Size consistency of a 2-RDM bound: 6 electrons in 4 orbitals of [O=CH···H···NO]⁻ with H1 1.50 Å from C and 1.18 Å from N, far from a copy

A. The reacting complex [O=CH···H···NO]⁻, with H1 1.50 Å from C and 1.18 Å from N, in a straight line. It lies in the xy plane. Bond lengths in Å: C–O3 1.19. We keep 6 electrons in 4 delocalized RHF/6-31G* orbitals, named by their main parts, and freeze the other 26. Filled in the mean field: 1 = σ(H1–C) + p(O3), 2 = πz(C–O3), 3 = σ(H1–C) − p(O3). Empty: 4 = πz*(C–O3).

B is a copy of A, with orbitals 5, 6, 7 and 8.

H = Σ h_pq E_pq + ½ Σ (pq|rs)(E_pq E_rs − δ_qr E_ps), where E_pq = a_p†a_q + b_p†b_q, and a and b annihilate up and down electrons. Our bounds are for this finite model, defined by these rounded integrals, with h_pq = h_qp, (pq|rs) = (qp|rs) = (rs|pq) and all others zero. All energies are in millihartree.
h11 = −2627, h22 = −2763, h33 = −2458, h44 = −2265, h55 = −2627, h66 = −2763, h77 = −2458, h88 = −2265, h13 = 284, h24 = 235, h57 = 284, h68 = 235
(11|11) = 514, (11|22) = 472, (11|33) = 500, (11|44) = 484, (22|22) = 599, (22|33) = 483, (22|44) = 516, (33|33) = 509, (33|44) = 470, (44|44) = 562, (55|55) = 514, (55|66) = 472, (55|77) = 500, (55|88) = 484, (66|66) = 599, (66|77) = 483, (66|88) = 516, (77|77) = 509, (77|88) = 470, (88|88) = 562
(12|12) = 22, (13|13) = 189, (14|14) = 34, (23|23) = 21, (24|24) = 143, (34|34) = 32, (56|56) = 22, (57|57) = 189, (58|58) = 34, (67|67) = 21, (68|68) = 143, (78|78) = 32
(11|13) = −7, (11|24) = −12, (22|13) = −118, (22|24) = −104, (33|13) = −48, (33|24) = −48, (44|13) = −3, (44|24) = 12, (55|57) = −7, (55|68) = −12, (66|57) = −118, (66|68) = −104, (77|57) = −48, (77|68) = −48, (88|57) = −3, (88|68) = 12
(12|14) = 9, (12|23) = −7, (12|34) = 22, (13|24) = 123, (14|23) = 20, (14|34) = 20, (23|34) = 2, (56|58) = 9, (56|67) = −7, (56|78) = 22, (57|68) = 123, (58|67) = 20, (58|78) = 20, (67|78) = 2

A and B are so far apart that they don't interact, but we treat them as one system, with one electron added, so N = 13. Does the error of a lower bound add over the two, and how cheaply can we bound the energy E of the lowest doublet to within 0.7, using no density matrix that covers a whole molecule? The variational 2-RDM (two-electron reduced density matrix) lower bound, or bootstrap, is a semidefinite program. Its unknowns are the one- and two-body moments (expectation values), and it minimizes ⟨H⟩ under conditions that the true state meets. The moments that it finds, the minimizer, need not be those of any state. They can be taken real, and averaged over spin rotations, the changes of orbitals' signs that leave H unchanged and a common phase of A's orbitals. For an open shell, averaging over rotations makes the program smaller but the bound weaker. We start with the sum rules ⟨N⟩ = 13, ⟨E_pq N⟩ = 13⟨E_pq⟩ and ⟨S²⟩ = ¾, and with ⟨O†O⟩ ≥ 0 for every O that removes two electrons (the P condition), adds two (Q) or moves one (G). At each step we try further conditions, going on to larger ones, up to a limit, if none gains much. We shortlist them by their results, and from that list keep the cheapest that meets the target, or else the cheapest that gains at least three quarters as much as the best.

For orbital 1, say, n1 = E11, m1 = 2 − n1, q1 = n1 − 1, S1 is its spin, and z1 and s1 project on zero and single occupation. A configuration lists the number of electrons in each orbital. The upper bound comes from a trial state, here an equal mixture of the two degenerate lowest doublet eigenvectors, at −16996.12. Its main configurations, with their weights rounded down, are 22212220 48.4%, 22202221 48.4%, 20222221 1.2%, 22212022 1.2%, 22212121 0.09%, 21212221 0.09%. Numbers are computed in floating point unless they are called proved. Proved bounds are rounded outwards. Unproved energies and gains can be off by 1 in their last digit, as we round them so that they add up. Working uses the printed numbers, an expectation value given without working uses the unrounded moments, and a 0 may be a small number rounded.

The best way to share the electrons is A with 6 electrons and spin 0, at −8743.79, and B with 7 electrons and spin ½, at −8252.33, or the reverse. On each alone, P, Q and G leave gaps of 0.00 and 0.00, which add up to 0.00. H has no terms that link A and B, so equally good minimizers can differ in the moments that do, and a difference or violation there may cost no energy.

Step 1. P, Q and G give −17048.55, which leaves a gap of 52.43. We show a few of the moments, rounded, in units of 10⁻³. We mostly pick ones that differ a lot from the trial state's, or that a test below depends on.
moment | meaning | trial state | minimizer
m3 | holes in orbital 3 | 2 | 107
s4 | πz*(C–O3) of A singly occupied | 501 | 626
s8 | πz*(C–O3) of B singly occupied | 501 | 626
m3q4 | holes in orbital 3 times excess electrons in πz*(C–O3) of A | 2 | 107
m7q8 | holes in orbital 7 times excess electrons in πz*(C–O3) of B | 2 | 107
S4·S8 | spin correlation of πz*(C–O3) of A and πz*(C–O3) of B | 0 | −110
E43² | a pair from orbital 3 to πz*(C–O3) of A | −41 | −68
Against the trial state, the minimizer changes the terms of H that move no electrons by −52.0. Among the others, it saves most on moving a pair from orbital 3 to πz*(C–O3) of A (−0.9), then a pair from orbital 7 to πz*(C–O3) of B (−0.9), then a pair from orbital 1 to orbital 3 (−0.5).

From the trial state to the minimizer, A's mean number of electrons goes 6.5000 → 6.5000, its variance 0.2500 → 0.0301 and its squared spin 0.3750 → 0.5399. A's energy changes by −26.215, and B's by −26.215.

At each step we separately build a bound on each molecule's own energy, and may reserve a numbered test for one of them, even if other kinds of test promise more. To find the other numbered tests, we scan thousands of simple inequalities at the minimizer, and pick a few that it breaks, favouring short ones with a large estimated gain.

(1) An odd number of electrons in πz(C–O3) of B and orbital 7 leaves a net spin. With Y = m6 + m7 − 2 q8 − 1 and T = S6 − S7, Y + 2Tz is odd, so its square is at least 1, and averaging over rotations gives 3Y² + 4T² ≥ 3.
⟨Y²⟩ = ⟨5 − m6 − m7 + 4 q8 + 2 z6 + 2 z7 − 4 s8 + 2 m6m7 − 4 m6q8 − 4 m7q8⟩ = 5000 − 32 − 107 + 4(−359) + 2(16) + 2(7) − 4(626) + 2(0) − 4(31) − 4(107) = 415
⟨T²⟩ = ⟨¾ s6 + ¾ s7 − 2 S6·S7⟩ = ¾(1) + ¾(94) − 2(0) ≈ 71
⟨3Y² + 4T² − 3⟩ = 3(415) + 4(71) − 3000 = −1471, which is impossible. The trial state gives 16.1.

(2) X = m1 + m2 + m3 − q4, or 7 less the electrons in molecule A, takes integer values, so X² ≥ X.
⟨X⟩ = ⟨m1 + m2 + m3 − q4⟩ = 2 + 32 + 107 − (−359) = 500
⟨X²⟩ = ⟨1 + m1 + m2 + m3 + 2 z1 + 2 z2 + 2 z3 − s4 + 2 m1m2 + 2 m1m3 − 2 m1q4 + 2 m2m3 − 2 m2q4 − 2 m3q4⟩ = 1000 + 2 + 32 + 107 + 2(1) + 2(16) + 2(7) − 626 + 2(0) + 2(0) − 2(2) + 2(0) − 2(31) − 2(107) = 283
⟨½X(X − 1)⟩ = ½(283) − ½(500) = −108.5, which is impossible. The trial state gives 0.

(3) Let F be the part of H on molecule B.
Diagonalizing it for each number of electrons and spin that can occur there, and rounding down to eighths, shows that F is at least: (0, 0) 0, (1, ½) −2856.5, (2, 0) −5021.625, (2, 1) −5079.5, (3, ½) −6763.375, (3, 3/2) −6676.25, (4, 0) −7956.625, (4, 1) −7865.5, (4, 2) −7629, (5, ½) −8580.25, (5, 3/2) −8340.25, (6, 0) −8743.875, (6, 1) −8552.625, (7, ½) −8252.375, (8, 0) −7224.
With X = n5 + n6 + n7 + n8 − 6, it follows that F ≥ L = −8744.375 + 492 X. This is a subsystem constraint.
As plain numbers, the minimizer has ⟨F⟩ = −8524.28 and ⟨X⟩ = 0.5, so ⟨F − L⟩ = −8524.28 + 8744.375 − 492(0.5) = −25.905, which is impossible. The trial state gives 0.31.

Erdahl's T1 condition is ⟨O†O + OO†⟩ ≥ 0 for any sum O of products of three annihilators. The three-body terms cancel. T2 is like T1, but for products of a creator followed by two annihilators. T2′ extends T2 by letting each of its two squares add its own single annihilators, on any of the same orbitals, to O. Braces limit O to some orbitals. Three sets in braces give the orbitals for each of O's three factors. We can ask that a few orbitals have a positive reduced density matrix, with only the electron numbers and spins that the other orbitals can complete. Its higher moments are new unknowns, shared with any other condition on those orbitals.
A condition's cost is its number of Lagrange multipliers: one for an equation or inequality, and r(r + 1)/2 for each spin block with r rows, which makes 6304 for P, Q and G. Its least eigenvalue is that of its matrix at the current minimizer, in the moments' units, with a row for each distinct product of operators. Its gain is the rise in the bound when we add it and solve again. A density matrix has a row for each allowed state. Higher moments are chosen to make the least eigenvalue as large as possible, even where kept conditions share them.
We usually include T1 or T2 on one whole molecule, drawn at random. To search for good orbitals for another condition, we estimate the gains of many choices, solve with up to three of the most promising, and list the best. Other candidates may just take the orbitals of a numbered test. In all we solve with 12 conditions, and list 9.
condition | cost | least eigenvalue | gain
(3) alone | 1 | – | 24.96
(2) alone | 1 | – | 50.09
T2 on {3}†{6,8}{6,8} | 11 | −7.9 | 0.01
density matrix of {6,7,8} | 70 | −13 | 19.88
(1) for every choice of orbitals | 168 | – | 47.09
T1 on {1,2,3,4} | 220 | −52 | 18.24
T1 on {4,8}{2,4,7}{3,4,8} | 259 | −46 | 21.29
T2′ on {3,6}†{6,8}{3,6,8} | 274 | −7.9 | 0.41
T1 on {2,3,4,7,8} | 875 | −52 | 23.53
We keep (2) alone, and the gap falls to 2.34.

Step 2. The unit is now 10⁻⁴.
moment | meaning | trial state | minimizer
s4 | πz*(C–O3) of A singly occupied | 5006 | 5179
q4q8 | excess electrons in πz*(C–O3) of A times excess electrons in πz*(C–O3) of B | −7 | 272
S2·S4 | spin correlation of πz(C–O3) of A and πz*(C–O3) of A | −7 | 12
S4·S8 | spin correlation of πz*(C–O3) of A and πz*(C–O3) of B | 0 | −103
E42² | a pair from πz(C–O3) of A to πz*(C–O3) of A | −1548 | −1654

A's mean number of electrons goes 6.5000 → 6.5000, its variance 0.2500 → 0.2500 and its squared spin 0.3750 → 0.3921. A's energy changes by −1.17, and B's by −1.17.

(4) The spin of πz*(C–O3) of A can couple to πz(C–O3) of A only while that holds one electron, and S2·S4 is −¾ in a singlet and ¼ in a triplet. So S2·S4 ≤ ¼ s2.
⟨¼ s2 − S2·S4⟩ = ¼(14) − 12 = −8.5, which is impossible. The trial state gives 10.3. Mixing in 8.5/18.8 ≈ 45% of the trial state would repair it, so alone it can close at most that much of the gap.

(5) An odd number of electrons in πz(C–O3) of A and orbital 3 leaves a net spin. With Y = m2 + m3 − 2 q4 − 1 and T = S2 − S3, Y + 2Tz is odd, so 3Y² + 4T² ≥ 3.
⟨Y²⟩ = ⟨5 − m2 − m3 + 4 q4 + 2 z2 + 2 z3 − 4 s4 + 2 m2m3 − 4 m2q4 − 4 m3q4⟩ = 50000 − 303 − 28 + 4(−4657) + 2(144) + 2(11) − 4(5179) + 2(3) − 4(218) − 4(25) = 9669
⟨T²⟩ = ⟨¾ s2 + ¾ s3 − 2 S2·S3⟩ = ¾(14) + ¾(6) − 2(0) = 15
⟨3Y² + 4T² − 3⟩ = 3(9669) + 4(15) − 30000 = −933, which is impossible. The trial state gives 161. So alone it can close at most 933/1094 ≈ 85% of the gap.

(6) Let F be the part of H on molecule A.
Diagonalizing it for each number of electrons and spin that can occur there shows that F is at least: (0, 0) 0, (1, ½) −2856.5, (2, 0) −5021.625, (2, 1) −5079.5, (3, ½) −6763.375, (3, 3/2) −6676.25, (4, 0) −7956.625, (4, 1) −7865.5, (4, 2) −7629, (5, ½) −8580.25, (5, 3/2) −8340.25, (6, 0) −8743.875, (6, 1) −8552.625, (7, ½) −8252.375, (8, 0) −7224.
With X = n1 + n2 + n3 + n4 − 7 and T = S1 + S2 + S3 + S4, it follows that F ≥ L = −8325 + 650 X + 230 X² + 96 T².
As plain numbers, the minimizer has ⟨F⟩ = −8499.23, ⟨X⟩ = −0.5, ⟨X²⟩ = 0.5 and ⟨T²⟩ = 0.3921, so ⟨F − L⟩ = −8499.23 + 8325 − 650(−0.5) − 230(0.5) − 96(0.3921) ≈ −1.87, which is impossible. The trial state gives 0.94. So alone it can close at most 1.87/2.81 ≈ 67% of the gap.

A triangle inequality says that the probabilities of an occupation pattern on three spin orbitals and of its opposite have a nonnegative sum.
We solve with 14 conditions, and list 11.
condition | cost | least eigenvalue | gain
(5) alone | 1 | – | 0.90
(6) alone | 1 | – | 0.70
(4) alone | 1 | – | 0.04
(4) for every choice of orbitals | 56 | – | 0.09
T1 on {4,8}{4,8}{2,6,8} | 58 | −27 | 0.72
density matrix of {2,3,4} | 70 | −9.6 | 1.06
T1 on {1,2,3,4} | 220 | −37 | 0.87
T2 on {2,4}†{2,4}{1,2,3,4} | 355 | −24 | 0.46
T1 on {2,4,6,7,8} | 875 | −76 | 1.05
T2′ on {2,4,6}†{4,6}{2,4,8} | 981 | −24 | 0.88
all triangle inequalities | 1120 | −27 | 0.75
We keep (5) alone, and the gap falls to 1.44.

Step 3.
moment | meaning | trial state | minimizer
s8 | πz*(C–O3) of B singly occupied | 5006 | 5471
m7q8 | holes in orbital 7 times excess electrons in πz*(C–O3) of B | 22 | 23
q4q8 | excess electrons in πz*(C–O3) of A times excess electrons in πz*(C–O3) of B | −7 | 211
S6·S8 | spin correlation of πz(C–O3) of B and πz*(C–O3) of B | −7 | 12
E42² | a pair from πz(C–O3) of A to πz*(C–O3) of A | −1548 | −1629

A's mean number of electrons goes 6.5000 → 6.4707, its variance 0.2500 → 0.2491 and its squared spin 0.3750 → 0.3582. A's energy changes by −14.68, and B's by +13.24.

(7) An odd number of electrons in orbitals 5, 6 and 7 leaves a net spin. With Y = m5 + m6 + m7 − 2 q8 − 1 and T = S5 − S6 + S7, Y + 2Tz is odd, so 3Y² + 4T² ≥ 3.
⟨Y²⟩ = ⟨5 − m5 − m6 − m7 + 4 q8 + 2 z5 + 2 z6 + 2 z7 − 4 s8 + 2 m5m6 + 2 m5m7 − 4 m5q8 + 2 m6m7 − 4 m6q8 − 4 m7q8⟩ = 50000 − 11 − 288 − 27 + 4(−4381) + 2(3) + 2(137) + 2(10) − 4(5471) + 2(1) + 2(5) − 4(7) + 2(3) − 4(204) − 4(23) = 9648
⟨T²⟩ = ⟨¾ s5 + ¾ s6 + ¾ s7 − 2 S5·S6 + 2 S5·S7 − 2 S6·S7⟩ = ¾(6) + ¾(14) + ¾(6) − 2(0) + 2(−4) − 2(0) = 11.5
⟨3Y² + 4T² − 3⟩ = 3(9648) + 4(11.5) − 30000 = −1010, which is impossible. The trial state gives 45.

(8) Let F be the part of H on molecule B.
Diagonalizing it for each number of electrons and spin that can occur there shows that F is at least: (0, 0) 0, (1, ½) −2856.5, (2, 0) −5021.625, (2, 1) −5079.5, (3, ½) −6763.375, (3, 3/2) −6676.25, (4, 0) −7956.625, (4, 1) −7865.5, (4, 2) −7629, (5, ½) −8580.25, (5, 3/2) −8340.25, (6, 0) −8743.875, (6, 1) −8552.625, (7, ½) −8252.375, (8, 0) −7224.
With X = n5 + n6 + n7 + n8 − 7 and T = S5 + S6 + S7 + S8, it follows that F ≥ L = −8325 + 650 X + 230 X² + 96 T².
As plain numbers, the minimizer has ⟨F⟩ = −8484.82, ⟨X⟩ = −0.4707, ⟨X²⟩ = 0.4707 and ⟨T²⟩ = 0.4141, so ⟨F − L⟩ = −8484.82 + 8325 − 650(−0.4707) − 230(0.4707) − 96(0.4141) ≈ −1.88, which is impossible. The trial state gives 0.94. So alone it can close at most 1.88/2.82 ≈ 67% of the gap.

We solve with 10 conditions, and list 8.
condition | cost | least eigenvalue | gain
(7) alone | 1 | – | 0.95
(8) alone | 1 | – | 0.71
density matrix of {2,3,4} | 70 | −2.3 | 0.16
T1 on {6,8}{5,6,7}{5,7,8} | 181 | −37 | 0.85
T1 on {5,6,7,8} | 220 | −37 | 0.85
T2 on {5,6,8}†{5,6}{6,8} | 276 | −24 | 0.45
T1 on {2,5,6,7,8} | 875 | −52 | 0.85
T2′ on {5,6,7}†{6,8}{5,7,8} | 981 | −20 | 0.32
We keep (7) alone, and the gap falls to 0.49.

In place of our additions, the density matrices of {1,2,3,4} and {5,6,7,8} would treat each molecule exactly, cost 594 and leave 0.00. Since H conserves A's number of electrons, we could also fix it with further sum rules, and take the least of the bounds for all possible numbers. For those nearest the trial state's, P, Q and G alone then give −15808.47 for 5, −16996.12 for 6, −16996.12 for 7 and −15808.47 for 8.

Our three additions cost 3, and meet the target. Leaving out each addition in turn would lose 0.93, 0.78 and 0.95. For comparison, P, Q and G would leave 16.12 with all of T1 at a cost of 15792, or 50.63 with all of T2′ at a cost of 164856.

For the member of the multiplet with Sz = S, which S₊ annihilates, instead of the average over rotations, P, Q and G alone would cost 18200 and leave an energy gap of 30.25.

For the conditions that we kept, the Lagrange multipliers write H as a constant plus terms with nonnegative expectation values (a sum-of-squares certificate, too long to print). Rounding them and the trial state, checking in exact arithmetic and rounding the result outwards proves −16996.62 ≤ E ≤ −16996.12.
Evaluating the certificate in the trial state shows where the remaining gap is, rounded so as to add up: 0.03 in Q, 0.23 in G, 0.18 in (5) and 0.05 in (7). The other conditions have under 0.01 each.